Two-electron density-matrix bounds for LiBe, (3e, 8o)

The bond length is set to 2.59 Å. H is the Coulomb Hamiltonian of 3 electrons in the 8 natural orbitals of a ²A₁ CASSCF/cc-pVDZ solution, with 2 inner orbitals (2 a₁) kept full. This finite model is defined by its integrals in double precision, and its lower bounds say nothing about the continuum.

Orbitals (C2v labels; main atomic weights; outer means beyond the valence shells):
1 (a₁): σ; Be 2s 77%, Li 2s 19%
2 (a₁): mixed σ; Li 2s 56%, Be 2p 24%
3 (a₁): σ*; Be 2p 68%, Li 2s 22%
4 (b₁), 5 (b₂): Be 2pπ
6 (b₁), 7 (b₂): partly outer Li pπ
8 (a₁): σ on Li; Li 2p 60%, non-valence 32%

The determinant Φ with occupations |21000000⟩ and unpaired spins up lies at −22.0007 hartree. E is H's lowest doublet eigenvalue, in millihartree (mEh) from there, and −E will be called the correlation energy. How closely does each positivity condition bound E, and what does it forbid?

Energy bounds are rounded outwards (lower ones down, upper ones up). The gaps and percentages that follow come from the printed numbers, and are rounded up where marked ≤ and down where marked ≥.

⟨H⟩ is linear in the one- and two-electron density matrices (the moments), so its minimum under conditions that every state obeys is a lower bound, here certified in interval arithmetic. The minimizing moments are called the optimum. With annihilators a, occupations n = a†a and their total N, ⟨B†B⟩ ≥ 0 for any linear combination B of monomials aa (D), a†a† (Q) or a†a (G). For aaa (T1) or a†aa (T2), the three-electron terms cancel in ⟨B†B + BB†⟩ ≥ 0. With S_z = S = 1/2, the sum rules are ⟨X(N↑ − 2)⟩ = ⟨X(N↓ − 1)⟩ = ⟨XS₊⟩ = 0 for X = 1 or a†a. They fix 1 ↑↑, 2 ↑↓ and 0 ↓↓ electron pairs, and 15, 42 and 21 hole pairs. The 876 distinct moments fill blocks of these sizes.
operators | A₁ | A₂ | B₁ | B₂
D, Q, ΔS_z = 0 | 24 | 8 | 16 | 16
D, Q, ΔS_z = ±1 | 8 | 4 | 8 | 8
G, ΔS_z = 0 | 48 | 16 | 32 | 32
G, ΔS_z = ±1 | 24 | 8 | 16 | 16
T1, ΔS_z = ±1/2 | 64 | 48 | 56 | 56
T1, ΔS_z = ±3/2 | 12 | 16 | 14 | 14
T2, ΔS_z = ±1/2 | 224 | 144 | 184 | 184
T2, ΔS_z = ±3/2 | 64 | 48 | 56 | 56

H couples Φ by V = 52 mEh to a function with occupations |11100000⟩ that lies Δ = 270 above it, so those two alone reach about Δ/2 − √(V² + Δ²/4) = −9.7. Full CI (52 ²A₁ functions) gives a state Ψ with the leading weights |21000000⟩ 0.893, |11100000⟩ 0.025, |01020000⟩ 0.022, |01002000⟩ 0.022, |01200000⟩ 0.0099, |10010100⟩ 0.0064 and occupations 1.832, 0.983, 0.054, 0.054, 0.054, 0.008, 0.008, 0.007. Ψ proves E ≤ −50.6710 and is numerically exact, so a lower bound's gap to that is its own slack. Among cheaper upper bounds, CISD (34 functions) gives −49.85, with excitations counted by orbital occupations.

In the ladder, Pauli caps each spin orbital at one electron. An eigenvalue is the least value of a condition's mean square over B with coefficients of norm 1, and the last column has those below −10⁻⁵ of the next two conditions, at each optimum.
conditions | E ≥ | gap | gap over −E | seconds | eigenvalues
D | −100.9 | 50.229 | 99.1% | 0.6 | Q −0.29, G −0.45
D+Pauli | −100.9 | 50.229 | 99.1% | 0.6 | Q −0.29, G −0.45
DQ | −76.4 | 25.729 | 51% | 0.8 | G −0.090, T1 −0.087
DG | −51.192 | 0.521 | 1.0% | 1.0 | T1 −0.00025
DQG | −51.192 | 0.521 | 1.0% | 0.9 | T1 −0.00025, T2 −0.0021
DQG+T1 | −51.188 | 0.517 | 1.0% | 1.5 | T2 −0.0018
DQG+T2 | −50.6711 | 0.0001 | ≤ 0.00020% | 9.6 | –
DQG+T1+T2 | −50.6711 | 0.0001 | ≤ 0.00020% | 10 | –

The D+Pauli optimum violates Q, for example on orbitals 1 [σ] and 2 [mixed σ]. Take B₁ = a†₂↑a†₂↓ and B₂ = a†₁↑a†₁↓.
rounded mean of | Ψ | D+Pauli
B₁†B₁ = (1−n₂↑)(1−n₂↓) = 1 − n₂↑ − n₂↓ + n₂↑n₂↓ | 0.021 | 0.238
B₂†B₂ = (1−n₁↑)(1−n₁↓) = 1 − n₁↑ − n₁↓ + n₁↑n₁↓ | 0.061 | 0.164
B₁†B₂ = a₂↓a₂↑a†₁↑a†₁↓ = a†₁↑a†₁↓a₂↓a₂↑ | 0.000 | −0.422
In the last column the cross term's size exceeds the Cauchy–Schwarz limit √(0.238×0.164) = 0.198. For B = B₁ + B₂, ⟨B†B⟩ = 0.238 + 0.164 − 2×0.422 = −0.442, against 0.082 in Ψ. In all, Q closes 49% of the D+Pauli gap. Imposing this 2×2 block alone gives E ≥ −93.5, or 30% of the gain from Q. All of Q on these 2 orbitals gives E ≥ −93.3, or 31% of that gain.

The DQ optimum violates G, for example on orbital 1 [σ]. For B = a†₁↑a₁↓, B†B = (1−n₁↑)n₁↓ = n₁↓ − n₁↑n₁↓ has the mean 0.007 in Ψ, but −0.045 in that optimum. In all, G closes 98% of the DQ gap. Imposing this inequality alone gives E ≥ −72.9, or 14% of the gain from G.

Q adds next to nothing to DG.

T1 closes 0.8% of the DQG gap. Its eigenvalue −0.00025 at that optimum belongs to B = 0.43 a₃↑a₂↑a₁↓ − 0.41 a₄↓a₄↑a₂↑ − 0.41 a₅↓a₅↑a₂↑ + 0.36 a₃↑a₂↓a₁↑ − 0.26 a₂↑a₁↓a₁↑ + …

The DQG optimum violates T2, for example on orbitals 1 [σ], 2 [mixed σ], 4 [Be 2pπ] and 6 [partly outer Li pπ]. Take B₁ = a†₄↓a₂↑a₁↑ and B₂ = a†₄↓a₆↑a₄↑ (braces are anticommutators).
rounded mean of | Ψ | DQG
{B₁†, B₁} = n₁↑n₂↑(1−n₄↓) + (1−n₁↑)(1−n₂↑)n₄↓ = n₄↓ + n₁↑n₂↑ − n₁↑n₄↓ − n₂↑n₄↓ | 0.8981 | 0.8981
{B₂†, B₂} = n₄↑(1−n₄↓)n₆↑ + (1−n₄↑)n₄↓(1−n₆↑) | 0.0006 | 0.0003
{B₁†, B₂} = [(1−n₄↓) + n₄↓]a†₁↑a†₂↑a₆↑a₄↑ = a†₁↑a†₂↑a₆↑a₄↑ | 0.0229 | 0.0290
In the last column the cross term's size exceeds the Cauchy–Schwarz limit √(0.8981×0.0003) = 0.0164. For B = B₁ − 21B₂, ⟨B†B + BB†⟩ = 0.8981 + 441×0.0003 − 42×0.0290 = −0.1876, against 0.2009 in Ψ. In all, T2 closes 99.98% of the DQG gap. Imposing this 2×2 block alone gives E ≥ −51.183, or 1.7% of the gain from T2. All of T2 on these 4 orbitals gives E ≥ −51.097, or 18% of that gain.

T2 closes 99.98% of the DQG+T1 gap. Its eigenvalue −0.0018 at that optimum belongs to B = 0.62 a†₁↓a₂↑a₁↑ − 0.51 a†₁↓a₃↑a₁↑ + 0.22 a†₄↓a₄↑a₂↑ + 0.22 a†₅↓a₅↑a₂↑ − 0.15 a†₂↓a₃↑a₂↑ + …

The optima's moments, here and above, are uncertified. In this selection, n with no arrow counts both spins, and S is an orbital's spin.
rounded mean of | Ψ | DQG+T1+T2 | DQG+T1 | DQG | DQ
n₁ | 1.832 | 1.832 | 1.829 | 1.830 | 1.791
n₂ | 0.983 | 0.983 | 0.980 | 0.980 | 0.869
n₃ | 0.054 | 0.054 | 0.054 | 0.054 | 0.062
n₄, n₅ | 0.054 | 0.054 | 0.055 | 0.055 | 0.104
n₆, n₇ | 0.008 | 0.008 | 0.009 | 0.009 | 0.026
n₈ | 0.007 | 0.007 | 0.008 | 0.008 | 0.019
a†₄↑a†₄↓a₁↓a₁↑ | −0.141 | −0.141 | −0.143 | −0.143 | −0.207
a†₃↑a†₃↓a₁↓a₁↑ | −0.094 | −0.094 | −0.094 | −0.094 | −0.081
a†₈↑a†₈↓a₁↓a₁↑ | −0.026 | −0.026 | −0.028 | −0.028 | −0.067
S₂·S₃ | −0.013 | −0.013 | −0.013 | −0.013 | −0.021
S₁·S₂ | −0.013 | −0.013 | −0.013 | −0.013 | 0.032

So −50.6711 ≤ E ≤ −50.6710. CISD provably holds at least 49.85/51.192 ≥ 97.3% of the correlation energy by DQG, and 49.85/50.6711 ≥ 98.3% by DQG+T1+T2.